Bounds on the spin states of a dimer of σ-, π- and δ-bonded ions with 12 electrons

The cluster has eight orbitals and 12 electrons, with model parameters in eV:
- ions A and B: orbitals σ, π, π′ and δ at ε = 0, with σ raised by 0.3; U = 2.5, J = 0.5
Each atom has Σ εᵢnᵢ + U Σ nᵢ↑nᵢ↓, plus Kanamori's (U − 5J/2)nᵢnⱼ − 2J Sᵢ·Sⱼ + J(c†ᵢ↑c†ᵢ↓cⱼ↓cⱼ↑ + h.c.) for each pair of its orbitals. The hopping −t Σσ (c†ᵢσ cⱼσ + h.c.) has t = 0.4 for A(σ)–B(σ); t = 0.2 for A(π)–B(π) and A(π′)–B(π′); t = 0.05 for A(δ)–B(δ).

E(S) is this finite model's lowest energy with total spin S, measured from 42.6 eV, the rounded minimum without hopping. Which spin is lowest, and how much of the Hilbert space does a proof need?

Bounds are rounded outwards (lower ones down, upper ones up, after a tiny safety margin that can shift even round values). Unless stated otherwise, differences and percentages come from the printed numbers.

Write n(s) for an atom with n electrons and spin s. The atomic multiplets used below are
- A and B: 4(1) at 8.217; 5(3/2) at 13.3; 5(1/2) at 14.654, 14.8, 16.3 and 16.446; 6(1) at 21.3 and 21.6; 6(0) at 22.121, 22.3, 22.6 and 24.479; 7(1/2) at 30.3 and 30.6; 8(0) at 40.6

Sort the states of spin S into classes by the multiplet on each atom, merging classes that differ by a symmetry of the bond pattern. If a state's parts have lengths xₖ, then ⟨H⟩ ≥ Σ fₖxₖ² − 2Σ τₖₗxₖxₗ, where fₖ is class k's atomic energy and τₖₗ, for l < k, is the norm of the hopping between two classes. So this comparison matrix's lowest eigenvalue bounds E(S) from below. H also conserves the parity of the electron count in each of {A(σ), B(σ)}, {A(π), B(π)}, {A(π′), B(π′)} and {A(δ), B(δ)}, so each parity sector can have its own matrix, and E(S) is at least the least of their bounds. Numerically a lowest state lies in (even, even, even, even) for S = 0 and (even, odd, odd, even) for S = 1 and 2. There the matrix has 18 classes for S = 0, 14 classes for S = 1 and four classes for S = 2, of which the table lists the main ones.

class | A B | f | τ to earlier rows, S = 0 | τ to earlier rows, S = 1 | τ to earlier rows, S = 2 | x² at the bound, S = 0 | true weight
1 | 6(1) 6(1) | 0 | – | – | – | 0.900 | 0.919
2 | 6(1) 6(1) | 0.6 | – | – | – | 0.006 | 0.00001
3 | 6(1) 6(0) | 1 | no such state | – | no such state | – | –
4 | 7(1/2) 5(3/2) | 1 | no such state | 0.231 to 1, 0.231 to 3 | 0.400 to 1 | – | –
5 | 6(1) 6(0) | 1.121 | no such state | 0.423 to 4 | no such state | – | –
6 | 6(0) 6(0) | 1.642 | – | no such state | no such state | 0.0008 | <10⁻⁵
7 | 6(0) 6(0) | 2 | – | no such state | no such state | 0.004 | 0.003
8 | 6(0) 6(0) | 2.121 | – | no such state | no such state | 0.004 | 0.003
9 | 7(1/2) 5(1/2) | 2.5 | 0.346 to 1, 0.200 to 7, 0.518 to 8 | 0.283 to 1, 0.327 to 3, 0.299 to 5 | no such state | 0.020 | 0.020
10 | 7(1/2) 5(1/2) | 2.654 | 0.622 to 1, 0.166 to 2, 0.129 to 6, 0.359 to 7, 0.294 to 8 | 0.508 to 1, 0.0220 to 2, 0.508 to 3, 0.294 to 5 | no such state | 0.052 | 0.049
11 | 6(1) 6(0) | 3.479 | no such state | 0.185 to 4, 0.131 to 9, 0.0554 to 10 | no such state | – | –
12 | 7(1/2) 5(1/2) | 4 | 0.287 to 1, 0.294 to 6, 0.166 to 7 | no such state | no such state | 0.005 | <10⁻⁵
13 | 7(1/2) 5(1/2) | 4.446 | 0.304 to 1, 0.340 to 2, 0.0144 to 6, 0.176 to 7, 0.0723 to 8 | 0.249 to 1, 0.0449 to 2, 0.249 to 3, 0.0723 to 5, 0.335 to 11 | no such state | 0.006 | 0.005
14 | 8(0) 4(1) | 6.217 | no such state | 0.402 to 4, 0.284 to 9, 0.264 to 10, 0.0196 to 13 | no such state | – | –
the rest | … | … | … | … | … | 0.002 | 0.0005

With their entries unrounded, the whole matrices' lowest eigenvalues are at least −0.24777, −0.25028 and −0.14032. Next, keep all states below a cut in f. Alone they give an upper bound. Keeping their coupling to the rest, whose own block is replaced by floors from its comparison matrix, gives a lower bound. For S = 0 the cuts keep 36, 215, 295 and 334 of 336 states. The last row is a verified diagonalization, and the others took 1.2 s in all.

method | E(0) | E(1) | E(2)
classes by charge alone | ≥ −0.40454 | ≥ −0.67645 | ≥ −0.41397
classes by multiplet | ≥ −0.25051 | ≥ −0.26883 | ≥ −0.14032
classes by multiplet and parity | ≥ −0.24777 | ≥ −0.25028 | ≥ −0.14032
cut at 1 eV | [−0.248, 0.001] | [−0.251, 0.001] | [−0.141, 0.001]
cut at 3 eV | [−0.21718, −0.19303] | [−0.21625, −0.19112] | [−0.14032, −0.14031]
cut at 6 eV | [−0.21633, −0.21361] | [−0.21562, −0.20906] | [−0.14032, −0.14031]
cut at 10 eV | [−0.21633, −0.21632] | [−0.21562, −0.21561] | [−0.14032, −0.14031]
all states | [−0.216330, −0.216329] | [−0.215615, −0.215614] | [−0.140313, −0.140312]

For S = 0 the multiplet bound in the sector shown misses the last row's upper end by 0.031441 eV, or 15% of |E(0)|, which measures the gain from hopping. Making the true state's couplings between classes all negative accounts for 1% of the unrounded slack; that part is interference around loops of classes. The ground state is a singlet, and the triplet is 0.714 to 0.716 meV higher. Given its upper bound, the rows down to the cut at 3 eV already exclude the other spins shown. Comparing the bounds by multiplet and parity with each other would wrongly favour S = 1. Successive intervals from S = 0 are in the ratio 1 : 105.32, where a Heisenberg coupling gives 1 : 2 and pure double exchange gives equal ones.

With every hopping scaled, the bound by multiplet and parity and a numerical eigenvector give these brackets.

factor | E(0) | E(1) | E(2) | width/|E(0)|
0.25 | [−0.0148, −0.0134] | [−0.0126, −0.0111] | [−0.00991, −0.00990] | 10%
0.5 | [−0.0599, −0.0538] | [−0.0530, −0.0466] | [−0.03852, −0.03851] | 11%
1.5 | [−0.572, −0.483] | [−0.625, −0.537] | [−0.478, −0.452] | 18%
2 | [−1.013, −0.841] | [−1.116, −0.969] | [−0.859, −0.821] | 20%